Spin-3/2 Ising model on the hcp lattice, with J₁, J₁′, J₂, J₃, h and D

The infinite hcp lattice consists of the integer points (x, y, z) with x − y ≡ 0 mod 3 for even z and x − y ≡ 1 mod 3 for odd z, with metric R² = x² + xy + y² + 2z². Each site has a doubled spin S = ±1 or ±3, and H = Σ J SᵢSⱼ + Σ D Sᵢ² − Σ h Sᵢ, counting each pair once, with couplings labelled by symmetry class.

class | R² | example | pairs per site
1 | 3 | (0,0,0) to (1,1,0), Δz = 0 | 3
1′ | 3 | (0,0,0) to (1,0,1), Δz = ±1 | 3
2 | 6 | (0,0,0) to (0,2,1) | 3
3 | 8 | (0,0,0) to (0,0,2) | 1

Bound the ground-state energy per site, E₀, for (J₁, J₁′, J₂, J₃, h, D) = (8, 2, −3, 3, 122, 18), (12, 9, 2, 4, 26, 35) and (4, 1, 2, −1, 117, 1).

With spatial averages M = ⟨S⟩, Q = ⟨S²⟩ and C = ⟨SᵢSⱼ⟩, the energy per site is E = 3J₁C₁ + 3J₁′C₁′ + 3J₂C₂ + J₃C₃ − hM + DQ. An inequality that holds in every state of a small cluster can be averaged over all the cluster's symmetry images. That makes it a linear constraint on these moments in any configuration, periodic or not. Below, a, b, c, … are the values on a cluster's sites, in order, and brackets give the classes of their pairs. Each step adds a constraint that the last optimum violates, and minimizes E again. The steps were picked from a wider search, with the final certificate known.

For (8, 2, −3, 3, 122, 18), E = −122M + 18Q + 24C₁ + 6C₁′ − 9C₂ + 3C₃. Term by term, E ≥ −726 at the moments (M, Q, C₁, C₁′, C₂, C₃) = (3, 1, −9, −9, 9, −9).
On the site a (0,0,0), ⟨(a−2)²⟩ = 4 − 4M + Q ≥ 1, as the sum is odd, so L₁ = 3 − 4M + Q ≥ 0. It was −8 at the last optimum; now linear programming gives E ≥ −582 at (3, 9, −9, −9, 9, −9).
On the triangle a (0,0,0), b (0,2,1), c (0,0,2) [ab, bc in class 2; ac in 3], (a−b+c−2)² ≥ 1 gives L₂ = 3 − 4M + 3Q − 4C₂ + 2C₃ ≥ 0. It was −36; now E ≥ −528 at (3, 9, −9, −9, 9, 9).
On the regular tetrahedron a (2,−1,0), b (0,0,0), c (1,1,0), d (1,0,1) [ab, ac, bc in 1; ad, bd, cd in 1′], ⟨(2a+2b+2c+d−10)²⟩ = 100 − 140M + 13Q + 24C₁ + 12C₁′ ≥ 1, so L₃ = 99 − 140M + 13Q + 24C₁ + 12C₁′ ≥ 0. It was −528; now E ≥ −6098/35 at (1/35, 1, −9, 9, 209/35, 9).
On the sites of L₂, −6a + 8b − 6c + 3a² + 5b² + 3c² − 8ab + 6ac − 8bc ≥ −3 in all 4³ states, so L₄ = 3 − 4M + 11Q − 16C₂ + 6C₃ ≥ 0. It was −968/35; now E ≥ −11107/70 at (1/35, 1, −9, 9, 297/70, 9).
On a (0,0,0), b (1,0,1), c (−1,1,1), d (0,2,1), e (0,0,2) [bc, bd, cd in 1; ab, ac, be, ce in 1′; ad, de in 2; ae in 3], ⟨(b+c+2d−a−e−3)²⟩ = 9 − 12M + 8Q + 10C₁ − 8C₁′ − 8C₂ + 2C₃ ≥ 1, so L₅ = 4 − 6M + 4Q + 5C₁ − 4C₁′ − 4C₂ + C₃ ≥ 0. It was −568/7; now E ≥ −1152/13 at (3, 9, 73/13, 75/13, 9, 9).
On the sites of L₃, ⟨(a+b+c+d−7)²⟩ = 49 − 56M + 4Q + 6C₁ + 6C₁′ ≥ 1, so L₆ = 24 − 28M + 2Q + 3C₁ + 3C₁′ ≥ 0. It was −102/13; now E ≥ −87 at (3/2, 3, 2, 2, 3, 3).
The certificate is E + 87 = (13/136)L₁ + (15/68)L₂ + (105/136)L₃ + (9/34)L₄ + (33/34)L₅ + (7/34)L₆, in which no term is negative. From above, a search of periodic cells suggests S = +3 at (0,0,0), (0,2,1); otherwise S = +1, with periods (0,0,2), (2,2,0), (−2,4,0) (8-site cell). Per cell SᵢSⱼ sums to 48 over 24, 48 over 24, 72 over 24 and 24 over 8 pairs, which matches the optimum, so E₀ = −87.
Relative to the ordering energy (a uniformly random configuration’s energy minus this one’s), 90 + 87 = 177, the gap went 361%, 280%, 249%, 49%, 40%, 0.91%, 0, and dropping one constraint reopens it to 0.10% (L₁), 0.82% (L₂), 32% (L₃), 4.6% (L₄), 40% (L₅) or 0.91% (L₆). The simpler choice of S = +3 where y + z ≡ 0 mod 3; otherwise S = +1 (6-site cell) has moments (5/3, 11/3, 7/3, 25/9, 25/9, 7/3), so the certificate's nonzero terms are L₂ = 8/9, L₃ = 8/3, L₄ = 56/9 and L₅ = 4/9, and it lies (15/68)·(8/9) + (105/136)·(8/3) + (9/34)·(56/9) + (33/34)·(4/9) = 13/3 above the lower bound.

For (12, 9, 2, 4, 26, 35), E = −26M + 35Q + 36C₁ + 27C₁′ + 6C₂ + 4C₃. With L₁ to L₆, E ≥ −20392/35 at (−53/35, 1, −9, −9, −9, −9).
On (0,0,0), (1,1,0) [in class 1], (a+b−1)² ≥ 1 gives L₇ = −2M + Q + C₁ ≥ 0. It was −174/35; now E ≥ −474 at (−3, 3, −9, −9, −9, −9).
On the sites of L₇, (a+b+1)² ≥ 1 gives L₈ = 2M + Q + C₁ ≥ 0. It was −12; now E ≥ −5482/17 at (−2/17, 1, −13/17, −9, −9, −9).
On (0,0,0), (1,1,0), (−1,2,0) [all pairs in class 1], (a+b+c)² ≥ 1 gives L₉ = −1 + 3Q + 6C₁ ≥ 0. It was −44/17; now E ≥ −2157/7 at (−1/14, 1, −1/3, −9, −9, −9).
On (0,0,0), (0,2,1) [in class 2], (a+b+1)² ≥ 1 gives L₁₀ = 2M + Q + C₂ ≥ 0. It was −57/7; now E ≥ −24472/99 at (−5/99, 215/99, −91/99, −9, −205/99, −9).
On (0,0,0), (0,0,2) [in class 3], (a+b−1)² ≥ 1 gives L₁₁ = −2M + Q + C₃ ≥ 0. It was −74/11; now E ≥ −1595/7 at (−1/14, 1, −1/3, −9, −6/7, −8/7).
On the triangular bipyramid a (1,0,−1), b (2,−1,0), c (0,0,0), d (1,1,0), e (1,0,1) [bc, bd, cd in 1; ab, ac, ad, be, ce, de in 1′; ae in 3], ⟨(a+b+c+d+e)²⟩ = 5Q + 6C₁ + 12C₁′ + 2C₃ ≥ 1, so L₁₂ = −1 + 5Q + 6C₁ + 12C₁′ + 2C₃ ≥ 0. It was −758/7; now E ≥ −70/9 at (16/27, 55/27, −23/27, −149/81, −29/9, 9).
On the regular octahedron a (0,0,0), b (1,1,0), c (−1,2,0), d (1,0,1), e (−1,1,1), f (0,2,1) [ab, ac, bc, de, df, ef in 1; ad, ae, bd, bf, ce, cf in 1′; af, be, cd in 2], ⟨(a+b+c+d+e+f−1)²⟩ = 1 − 12M + 6Q + 12C₁ + 12C₁′ + 6C₂ ≥ 1, so L₁₃ = −2M + Q + 2C₁ + 2C₁′ + C₂ ≥ 0. It was −628/81; now E ≥ 40/3 at (1/3, 1, −1/3, −1/9, 5/9, −1/3).
On the sites of L₂, (a−b+c)² ≥ 1 gives L₁₄ = −1 + 3Q − 4C₂ + 2C₃ ≥ 0. It was −8/9; now E ≥ 74/5 at (1/5, 1, −1/3, −1/15, 1/5, −3/5).
The certificate is E − 74/5 = (33/20)L₉ + (2/5)L₁₁ + (3/20)L₁₂ + (63/5)L₁₃ + (33/20)L₁₄ + (227/20)(−1 + Q). Take S = −1 where 2x − z ≡ 0, 1 mod 5; otherwise S = +1 (10-site cell). Per cell SᵢSⱼ sums to −10 over 30, −2 over 30, 6 over 30 and −6 over 10 pairs, which matches the optimum, so E₀ = 74/5.
Relative to the ordering energy, 175 − 74/5 = 801/5, the gap went 373%, 305%, 211%, 202%, 164%, 151%, 14%, 0.92%, 0, and dropping one constraint reopens it to 3.9% (L₉), 0.50% (L₁₁), 0.50% (L₁₂), 14% (L₁₃) or 0.92% (L₁₄). For general couplings the multipliers are (10J₁ − 7J₁′ + 6J₂ + 4J₃ − 2h)/20 on L₉, (18J₂ + 12J₃ − 6J₁′ − h)/10 on L₁₁, (3J₁′ + 6J₂ + 4J₃ − 2h)/20 on L₁₂, (3J₁′ − 9J₂ − 6J₃ + 3h)/5 on L₁₃, (3J₁′ − 24J₂ − 6J₃ + 3h)/20 on L₁₄ and (24J₂ + 20D − 30J₁ − 3J₁′ − 14J₃ − 3h)/20 on (−1 + Q). Varying h alone, the proof holds for 15 ≤ h ≤ 55/2. Below 15 the structure is beaten by S = −1 where 3x + 3y − z ≡ 0, 1, 4, 5 mod 9; otherwise S = +1 (18-site cell), with moments (1/9, 1, −1/3, −1/27, −1/27, −7/9).

For (4, 1, 2, −1, 117, 1), E = −117M + Q + 12C₁ + 3C₁′ + 6C₂ − C₃. With L₁ to L₁₄, E ≥ −318 at (3, 9, 5, 9, −9, 9).
On the sites of L₁₀, (a+b−3)² ≥ 1 gives L₁₅ = 4 − 6M + Q + C₂ ≥ 0. It was −14; now E ≥ −33300/139 at (363/139, 9, 291/139, 1151/139, 371/139, 9).
On the sites of L₇, (a+b−3)² ≥ 1 gives L₁₆ = 4 − 6M + Q + C₁ ≥ 0. It was −80/139; now E ≥ −2580/11 at (27/11, 9, 19/11, 79/11, 19/11, 9).
On the sites of L₇, −3a − 3b + ab ≥ −9 in all 4² states, so L₁₇ = 9 − 6M + C₁ ≥ 0. It was −4; now E ≥ −3393/17 at (24/17, 9, −9/17, −5/17, −77/17, 9).
On the sites of L₁₀, −3a − 3b + ab ≥ −9 in all 4² states, so L₁₈ = 9 − 6M + C₂ ≥ 0. It was −4; now E ≥ −1932/11 at (15/11, 9, −9/11, −5/11, −9/11, 9).
On the sites of L₁₃, ⟨(a+b+c+d+e+f−11)²⟩ = 121 − 132M + 6Q + 12C₁ + 12C₁′ + 6C₂ ≥ 1, so L₁₉ = 20 − 22M + Q + 2C₁ + 2C₁′ + C₂ ≥ 0. It was −48/11; now E ≥ −174 at (3, 9, 9, 5, 9, 9).
On (0,0,0), (1,0,1) [in class 1′], −3a − 3b + ab ≥ −9 in all 4² states, so L₂₀ = 9 − 6M + C₁′ ≥ 0. It was −4; now E ≥ −171 at (2, 9, 3, 3, 3, 9).
The certificate is E + 171 = (39/4)L₁₇ + (39/8)L₁₈ + (9/8)L₁₉ + (3/4)L₂₀ + (1/8)(9 − Q) + (9 − C₃). Take S = −3 where 2x + 3z ≡ 0 mod 6; otherwise S = +3 (6-site cell). Per cell SᵢSⱼ sums to 54 over 18, 54 over 18, 54 over 18 and 54 over 6 pairs, which matches the optimum, so E₀ = −171.
Relative to the ordering energy, 5 + 171 = 176, the gap went 84%, 39%, 36%, 16%, 2.6%, 1.7%, 0, and dropping one constraint reopens it to 16% (L₁₇), 11% (L₁₈), 2.6% (L₁₉) or 1.7% (L₂₀). As M = 2 − (1/4)L₁₇ − (1/8)L₁₈ + (1/8)L₁₉ − (1/4)L₂₀ + (1/8)(9 − Q), any configuration within ε of E₀ has 2 − (1/3)ε ≤ M ≤ 2 + ε.

The searches whose results were kept took 0.4 s.